Confining the equilibrium size of ¹A₁ in two electrons on charges 1, 1, 1 and 1/2 (regular tetrahedron)

Two electrons move in the continuum around fixed point charges: X(1), X(2), X(3) and X(4) form a regular tetrahedron of edge R. In atomic units Ĥ = h₁ + h₂ + 1/r₁₂ + C/R, with h = −∇²/2 − 1/r_X(1) − 1/r_X(2) − 1/r_X(3) − (1/2)/r_X(4). Here C/R is the centres' exact repulsion, so C is 3·(1/2)/1 + 3·1/1 = 4.5. The point group is C3v, with X(1) at (0.29, 0.50, −0.12)R, X(2) at (0.29, −0.50, −0.12)R, X(3) at (−0.58, 0, −0.12)R and X(4) at (0, 0, 0.70)R. E(R) is the lowest level in ¹A₁ (totally symmetric). Where is its minimum, with the shape held fixed?

Bounds are rounded outwards (lower ones down, upper ones up), and each chord's constant term comes from its rounded slope. Gaps and percentages come from the printed numbers, and the gaps are rounded up.

At each size, h is replaced by certified lower bounds on its levels, and 1/r₁₂ by the smaller (Q r₁₂ Q)⁻¹ on a set Q of orbital pairs. That is Bazley's lower bound on E, and it also gives a ρ below the next level. A normalized ψ of K correlated Gaussians gives the upper bound λ, with residual r = (Ĥ − λ)ψ. For a shift c that makes Ĥ + c positive, (Ĥ − E)(Ĥ − ρ)/(Ĥ + c) ≥ 0. This weighted form of Temple's inequality puts E within the gap μ(ρ + c)/(ρ − λ) of λ, for a certified μ ≥ ⟨r|(Ĥ + c)⁻¹|r⟩, rounded up far enough to cover the rounding of λ. An uncertified scan with a small basis locates the well and guides the choice of sizes. At R = 2.05, where ρ = −0.435 and c = 3.305:

K | λ | weighted gap
8 | −1.1295 | 0.00635·2.87/0.6945 ≤ 0.0263
16 | −1.13196 | 0.000990·2.87/0.69696 ≤ 0.00408
32 | −1.132303 | 0.000138·2.87/0.697303 ≤ 0.000568
64 | −1.1323502 | 1.54×10⁻⁵·2.87/0.6973502 ≤ 0.0000634
128 | −1.13235514 | 2.19×10⁻⁶·2.87/0.69735514 ≤ 0.00000902

The well's lowest upper bound is U = −1.13235514, at R = 2.05. Other sizes, each with its own c, can do with fewer Gaussians where they lie well above that:

R | Bazley | ρ | K | λ | weighted gap | best lower bound L | seconds
0.6 | 0.8413 | 2.799 | 8 | 0.9089 | 0.00825·7.499/1.8901 ≤ 0.0328 | 0.8761 | 7.2
1.4 | −1.0573 | −0.012 | 16 | −1.02602 | 0.00106·3.874/1.01402 ≤ 0.00405 | −1.03007 | 6.4
1.89 | −1.1592 | −0.375 | 64 | −1.1285905 | 1.43×10⁻⁵·3.145/0.7535905 ≤ 0.0000597 | −1.1286502 | 17
2.01 | −1.1593 | −0.422 | 128 | −1.13215015 | 1.91×10⁻⁶·3.04/0.71015015 ≤ 0.00000818 | −1.13215833 | 56
2.038 | −1.1586 | −0.431 | 128 | −1.13233858 | 1.94×10⁻⁶·2.861/0.70133858 ≤ 0.00000792 | −1.13234650 | 57
2.05 | −1.1583 | −0.435 | 128 | −1.13235514 | 2.19×10⁻⁶·2.87/0.69735514 ≤ 0.00000902 | −1.13236416 | 63
2.06 | −1.1582 | −0.439 | 128 | −1.13234099 | 2.04×10⁻⁶·2.877/0.69334099 ≤ 0.00000847 | −1.13234946 | 56
2.085 | −1.1573 | −0.447 | 128 | −1.13219844 | 1.83×10⁻⁶·2.895/0.68519844 ≤ 0.00000774 | −1.13220618 | 53
2.2 | −1.1526 | −0.481 | 64 | −1.1298110 | 1.82×10⁻⁵·2.774/0.6488110 ≤ 0.0000779 | −1.1298889 | 20
2.7 | −1.1121 | −0.573 | 32 | −1.100336 | 0.000142·2.661/0.527336 ≤ 0.000717 | −1.101053 | 11
4.5 | −0.9853 | −0.668 | 8 | −0.9805 | 0.00402·2.572/0.3125 ≤ 0.0331 | −0.9853 | 6.9
9 | −0.9493 | −0.656 | 8 | −0.94715 | 0.000809·3.044/0.29115 ≤ 0.00846 | −0.9493 | 6.5
19 | −0.9739 | −0.906 | 8 | −0.97347 | 0.000656·3.058/0.06747 ≤ 0.02974 | −0.9739 | 19
38 | −1.0349 | −0.661 | 8 | −0.98657 | 0.000654·3.421/0.32557 ≤ 0.00688 | −0.99345 | 6.6

Scaling lengths by R turns R²Ĥ into a kinetic energy plus R times a fixed potential, so R²E is concave and lies above its chords. Between sizes a and b, R²(E − U) is therefore at least its own chord less |U|(R − a)(b − R). Give each size with L > U the reach w = R√((L − U)/|U|), rounded down. By Cauchy–Schwarz, E stays above U between two sizes whose reaches add up to more than the step between them:

R | L − U | w | w + next w, against the step
0.6 | 2.00845514 | 0.799 | 1.219 > 0.8
1.4 | 0.10228514 | 0.42 | 0.528 > 0.49
1.89 | 0.00370494 | 0.108 | 0.1344 > 0.12
2.01 | 0.00019681 | 0.0264 | 0.03202 > 0.028
2.038 | 0.00000864 | 0.00562 | —
2.05 | −0.00000902 | no reach | —
2.06 | 0.00000568 | 0.00461 | 0.02851 > 0.025
2.085 | 0.00014896 | 0.0239 | 0.1259 > 0.115
2.2 | 0.00246624 | 0.102 | 0.55 > 0.5
2.7 | 0.03130214 | 0.448 | 2.068 > 1.8
4.5 | 0.14705514 | 1.62 | 5.23 > 4.5
9 | 0.18305514 | 3.61 | 10.71 > 10
19 | 0.15845514 | 7.1 | 20.4 > 19
38 | 0.13890514 | 13.3 | —

For small R, uniting the centres and dropping the electrons' repulsion (1s², charge 7/2) gives E ≥ −12.25 + 4.5/R, which is at least −1.00 up to R = 0.4. Its reach there is 0.136, and 0.935 > 0.2 joins it to R = 0.6. Over R ≤ 38, then, E is lowest between R = 2.038 and 2.06 (±0.54%), which proves a local minimum. The chords there, rounded down to R²E ≥ 4.74343483 − 4.63521718R and 4.76918576 − 4.64777861R, keep E above −1.1323672 and −1.1323656, so that minimum is in [−1.1323672, −1.13235514]. E is at least −0.9493 at R = 9 and down to −0.98657 or less at 38, so a barrier separates the well from the latter size. Scaling a trial function of kinetic energy T from its own size a gives E(R) ≤ T(a/R)² + (λ − T)(a/R). That is weakest between R = 4.5 and 9, where T = 0.7943 and 0.9835, and keeps E below −0.82 all the way. So the barrier is between 0.18305514 and 0.3123672 high. The minimum is between 0.13235514 and 0.1323672 below separated centres with one 1s electron on a charge 1 and one 1s electron on another charge 1 (−1/2 − 1/2 = −1), a depth known to ±0.0046%. Other ways of breaking up, or of changing shape, may lie lower. Bazley's bounds alone first exceed U at R = 1.4 and 2.7, going outwards.